A one-dimensional mixture of two Bose gases and one Fermi gas with contact repulsion

Spinless particles fill an infinite line, with ħ = 1, total density 1 and pair potentials λc δ(x − x′). We bound the ground-state energy per particle, E, at λ = 0.02, 0.1, 0.5 and 5.

Species | Density | Mass | c with A | c with B | c with C
A (boson) | 0.2 | 1 | 2 | 2 | 1
B (boson) | 0.2 | 1 | 2 | 6 | 3
C (fermion) | 0.6 | 1 | 1 | 3 | –

Bounds on E and e(γ) are rounded outwards (lower ones down, upper ones up). Gaps come from the printed numbers.

A Lieb–Liniger gas of density n, inverse mass μ and coupling g has the energy density μn³e(γ)/2, with γ = g/(μn). Here e rises from γ at weak coupling to π²/3, and is enclosed from its integral equation, at the unrounded γ. The lowest state of any symmetry is bosonic, so this is a lower bound for any set of species that share μ and g. Split H into such pieces, where the μ's of those that hold a species add to at most its 1/mass, and the g's of those that hold a pair to at most its λc. The pieces' energies add to a lower bound. Like fermions never meet, so their coupling counts as ∞.

λ | Piece | n | μ | g | γ | e(γ) ≥ | Energy
0.02 | ABC | 1 | 0.0053 | 0.02 | 3.77 | 1.5366 | 0.00407
0.02 | AB | 0.4 | 0.51 | 0.02 | 0.0980 | 0.085633 | 0.00140
0.02 | BC | 0.8 | 0.0063 | 0.04 | 7.94 | 2.1402 | 0.00345
0.02 | B | 0.2 | 0.4784 | 0.04 | 0.418 | 0.31456 | 0.00060
0.02 | C | 0.6 | 0.9884 | ∞ | ∞ | 3.2898 | 0.35118
So E ≥ 0.3607.
0.1 | ABC | 1 | 0.027 | 0.1 | 3.70 | 1.5213 | 0.02054
0.1 | AB | 0.4 | 0.52 | 0.1 | 0.481 | 0.35411 | 0.00589
0.1 | BC | 0.8 | 0.031 | 0.2 | 8.06 | 2.1524 | 0.01708
0.1 | B | 0.2 | 0.422 | 0.2 | 2.37 | 1.1718 | 0.00198
0.1 | C | 0.6 | 0.942 | ∞ | ∞ | 3.2898 | 0.33469
So E ≥ 0.3801.
0.5 | ABC | 1 | 0.13 | 0.5 | 3.85 | 1.552 | 0.1009
0.5 | AB | 0.4 | 0.62 | 0.5 | 2.02 | 1.055 | 0.0209
0.5 | BC | 0.8 | 0.15 | 1 | 8.33 | 2.177 | 0.0836
0.5 | B | 0.2 | 0.1 | 1 | 50.0 | 3.042 | 0.0012
0.5 | C | 0.6 | 0.72 | ∞ | ∞ | 3.289 | 0.2558
So E ≥ 0.462.
5 | ABC | 1 | 0.63 | 5 | 7.94 | 2.140 | 0.674
5 | BC | 0.8 | 0.37 | 10 | 33.8 | 2.933 | 0.278
5 | A | 0.2 | 0.37 | 5 | 67.6 | 3.103 | 0.005
So E ≥ 0.95. Unused coupling: AB 5, BB 15.

From above, a group of species shares one Lieb–Liniger wavefunction, with μ averaged over its particles and g over its pairs. Groups that overlap are independent, and add the mean field λc n n′ for each two of their species. Separate domains divide the line; n is then the density inside one, and its energy is weighted by its share.

λ | Group | Domain (share) | n | μ | g | γ | e(γ) ≤ | Energy
0.02 | A | 1 (1) | 0.2 | 1 | 0.04 | 0.200 | 0.1647 | 0.00066
0.02 | B | 1 (1) | 0.2 | 1 | 0.12 | 0.600 | 0.4259 | 0.00170
0.02 | C | 1 (1) | 0.6 | 1 | ∞ | ∞ | 3.290 | 0.35532
Mean field adds 0.01120, so E ≤ 0.3689.
0.1 | A | 1 (1) | 0.2 | 1 | 0.2 | 1.00 | 0.6393 | 0.00256
0.1 | B | 1 (1) | 0.2 | 1 | 0.6 | 3.00 | 1.353 | 0.00541
0.1 | C | 1 (1) | 0.6 | 1 | ∞ | ∞ | 3.290 | 0.35532
Mean field adds 0.05600, so E ≤ 0.4193.
0.5 | AB | 1 (1) | 0.4 | 1 | 1.5 | 3.75 | 1.532 | 0.0490
0.5 | C | 1 (1) | 0.6 | 1 | ∞ | ∞ | 3.290 | 0.3553
Mean field adds 0.2400, so E ≤ 0.645.
5 | AB | 1 (0.37) | 40/37 | 1 | 15 | 13.9 | 2.526 | 0.590
5 | C | 2 (0.63) | 20/21 | 1 | ∞ | ∞ | 3.290 | 0.895
So E ≤ 1.49.

Method | λ = 0.02 | λ = 0.1 | λ = 0.5 | λ = 5
E ≥, pieces of one species (0.02 s per λ) | 0.3576 | 0.3632 | 0.372 | 0.38
E ≥, pieces of up to two species (0.05 s) | 0.3601 | 0.3765 | 0.438 | 0.75
E ≥, pieces of up to three species (0.06 s) | 0.3607 | 0.3801 | 0.462 | 0.95
E ≤, all independent | 0.3689 | 0.4193 | 0.653 | 3.19
E ≤, one group | 1.6450 | 1.6450 | 1.645 | 1.65
E ≤, all apart | 0.4902 | 0.6580 | 0.980 | 1.49
E ≤, best grouping | 0.3689 | 0.4193 | 0.645 | 1.49
best gap/upper bound | 2.2% | 9.3% | 28% | 36%